A one-dimensional cluster ABCD with contact forces

The real line holds one particle A of mass 2, one particle B of mass 2, one particle C of mass 1 and one particle D of mass 1. H = Σpᵢ²/2mᵢ + Σgᵢⱼδ(xᵢ − xⱼ) over six pairs (ħ = 1), where g(AB) = −3, g(AC) = −2, g(AD) = 0, g(BC) = 1, g(BD) = −1 and g(CD) = −1. Is ABCD stable, and where is the bottom E of its spectrum?

Decimal bounds, including those on the margin of stability, are rounded outwards (lower ones down, upper ones up). Percentages come from the printed bounds.

A pair of reduced mass μ has the cusp exp(−κ|x|), with κ = −μg: κ(AB) = 3 × 1 = 3, κ(AC) = 2 × 2/3 = 4/3, κ(AD) = 0 × 2/3 = 0, κ(BC) = −1 × 2/3 = −2/3, κ(BD) = 1 × 2/3 = 2/3 and κ(CD) = 1 × 1/2 = 1/2. So AB is bound at −½ × 3 × 3 = −9/2, AC is bound at −½ × 4/3 × 2 = −4/3, BD is bound at −½ × 2/3 × 1 = −1/3 and CD is bound at −½ × 1/2 × 1 = −1/4.

Hall–Post: the internal kinetic energy is the sum of the pairs' relative ones with weights (mᵢ + mⱼ)/6, and each weight divides that pair's energy. Dropping the BC repulsion leaves E ≥ −(9/2)/(2/3) − (4/3)/(1/2) − (1/3)/(1/2) − (1/4)/(1/3) = −65/6 ≥ −10.8334.

Barta: E is at least the least Hψ/ψ of any positive ψ. The product ψ of the six cusps cancels every δ, and decays in each gap at the rate a = Σκ of the pairs spanning it. With vᵢ = −∂ᵢ ln ψ/mᵢ, the twelve orderings up to reflection have
ordering | a | v | Hψ/ψ = −Σ½mv² | probability, rounded to sum to 1
ABCD | 13/3, 4/3, 7/6 | −13/6, 3/2, 1/6, 7/6 | −275/36 | 0.1046
ABDC | 13/3, 4/3, 7/6 | −13/6, 3/2, 1/6, 7/6 | −275/36 | 0.1046
ACBD | 13/3, 17/6, 7/6 | −13/6, 3/2, 5/6, 7/6 | −259/36 | 0.0492
ACDB | 13/3, 17/6, 3 | −13/6, 3/2, −1/6, 3/2 | −97/12 | 0.0192
ADBC | 13/3, 11/2, 7/6 | −13/6, −7/6, 13/6, 7/6 | −43/4 | 0.0254
ADCB | 13/3, 11/2, 3 | −13/6, −7/6, 5/2, 3/2 | −43/4 | 0.0099
BACD | 3, 4/3, 7/6 | −3/2, 5/6, 1/6, 7/6 | −131/36 | 0.1511
BADC | 3, 4/3, 7/6 | −3/2, 5/6, 1/6, 7/6 | −131/36 | 0.1511
BCAD | 3, 11/2, 7/6 | −3/2, −5/2, 13/6, 7/6 | −43/4 | 0.0367
BDAC | 3, 17/6, 7/6 | −3/2, 1/6, 5/6, 7/6 | −131/36 | 0.0711
CABD | 7/6, 17/6, 7/6 | −7/6, −5/6, 5/6, 7/6 | −11/4 | 0.1829
CBAD | 7/6, 11/2, 7/6 | −7/6, −13/6, 13/6, 7/6 | −43/4 | 0.0942
The least value, in ADBC, ADCB, BCAD and CBAD, proves E ≥ −43/4 = −10.7500. The probabilities go as 1/Πa, and averaging with their unrounded values gives E ≤ −5.7545.

The v need not be a gradient. Squaring ∂ᵢ + mᵢvᵢ proves E ≥ −max Σ½mv² whenever the separation speeds of two neighbours, before and after their exchange, add up to at least −2g: 6 for AB, 4 for AC, 0 for AD, −2 for BC, 2 for BD and 2 for CD. The optimum rounds to this, with v reversed and negated in mirror images.
ordering | v | Σ½mv²
ABCD | −1.96, 1.28, 0.17, 1.21 | 6.2265
ABDC | −2, 1.07, 0.45, 1.41 | 6.2402
ACBD | −1.99, 1.52, 0.63, 1.2 | 6.2322
ACDB | −1.92, 1.01, −0.01, 1.42 | 6.2129
ADBC | −1.62, −0.95, 1.67, 0.83 | 6.209
ADCB | −1.61, −0.88, 2.14, 0.98 | 6.2295
BACD | −2.01, 0.75, 0.97, 1.53 | 6.2435
BADC | −1.95, 0.98, 0.25, 1.69 | 6.2222
BCAD | −0.96, −2.18, 1.6, 0.87 | 6.23625
BDAC | −1.9, 0.14, 0.87, 1.94 | 6.2585
CABD | −1.76, −1.27, 1.45, 1.41 | 6.25825
CBAD | −0.88, −1.66, 1.62, 0.95 | 6.21845
In CBAD, for instance, CB has −0.78 − 1.22 = −2 with BCAD, BA has 3.28 + 2.72 = 6 with CABD and AD has −0.67 + 0.67 = 0 with CBDA. Hence E ≥ −6.2585.

For an upper bound, let the rate in a gap depend freely on the two groups that it separates: a = 4.1 for A–BCD, 3.4 for B–ACD, 1.4 for C–ABD, 1.3 for D–ABC, 1.7 for AB–CD, 3.5 for AC–BD and 5 for AD–BC.
ordering | probability, rounded to sum to 1 | v | Σ½mv² | contacts Σga
ABCD | 0.1144 | −2.05, 1.2, 0.4, 1.3 | 6.568 | −12.3 + 1.7 − 1.3 = −11.9
ABDC | 0.1062 | −2.05, 1.2, 0.3, 1.4 | 6.668 | −12.3 − 1.7 − 1.4 = −15.4
ACBD | 0.0555 | −2.05, 0.6, 1.1, 1.3 | 6.438 | −8.2 + 3.5 − 1.3 = −6
ACDB | 0.0212 | −2.05, 0.6, 0.1, 1.7 | 7.278 | −8.2 − 3.5 − 3.4 = −15.1
ADBC | 0.0361 | −2.05, −0.9, 1.8, 1.4 | 8.828 | −5 + 1.4 = −3.6
ADCB | 0.0149 | −2.05, −0.9, 1.6, 1.7 | 8.778 | −5 + 3.4 = −1.6
BACD | 0.1379 | −1.7, 0.85, 0.4, 1.3 | 4.538 | −10.2 − 3.4 − 1.3 = −14.9
BADC | 0.1281 | −1.7, 0.85, 0.3, 1.4 | 4.638 | −10.2 − 1.4 = −11.6
BCAD | 0.0469 | −1.7, −1.6, 1.85, 1.3 | 8.438 | 3.4 − 10 = −6.6
BDAC | 0.0622 | −1.7, −0.1, 1.05, 1.4 | 4.978 | −3.4 − 2.8 = −6.2
CABD | 0.1627 | −1.4, −1.05, 1.1, 1.3 | 4.138 | −2.8 − 10.5 − 1.3 = −14.6
CBAD | 0.1139 | −1.4, −1.8, 1.85, 1.3 | 8.488 | 1.4 − 15 = −13.6
The unrounded entries give E ≤ −5.9787, and sums of 3, 8 and 24 such functions give −6.0219, −6.0581 and −6.0706 (1.1 s).

Against E ≤ −6.0706, relative gaps are 78% for Hall–Post, 77% for Barta and 2.7% for the unrounded v, whose bound is −6.2345 (30 ms). Dropping the BC repulsion lowers that to −7.108. Uncertified, the optimum's multipliers (and the trial state) give probability 0.146 (0.163) to CABD, 0.113 (0.132) to BACD and 0.149 (0.131) to CBAD, the trial state's three likeliest orderings, while ⟨δ⟩ is 2.95 (2.95) for AB, 1.28 (1.18) for AC, 0.80 (0.82) for AD, 0.65 (0.78) for BC, 0.93 (0.92) for BD and 0.78 (0.77) for CD.

The same bound on the fragments gives thresholds of at least −5.2767 for D + ABC, at least −4.8938 for C + ABD, −19/4 for AB + CD, at least −1.6757 for B + ACD, −5/3 for AC + BD, at least −0.5472 for A + BCD and 0 for AD + BC. So ABCD is stable, by at least 0.7939, or about 13% of |E|.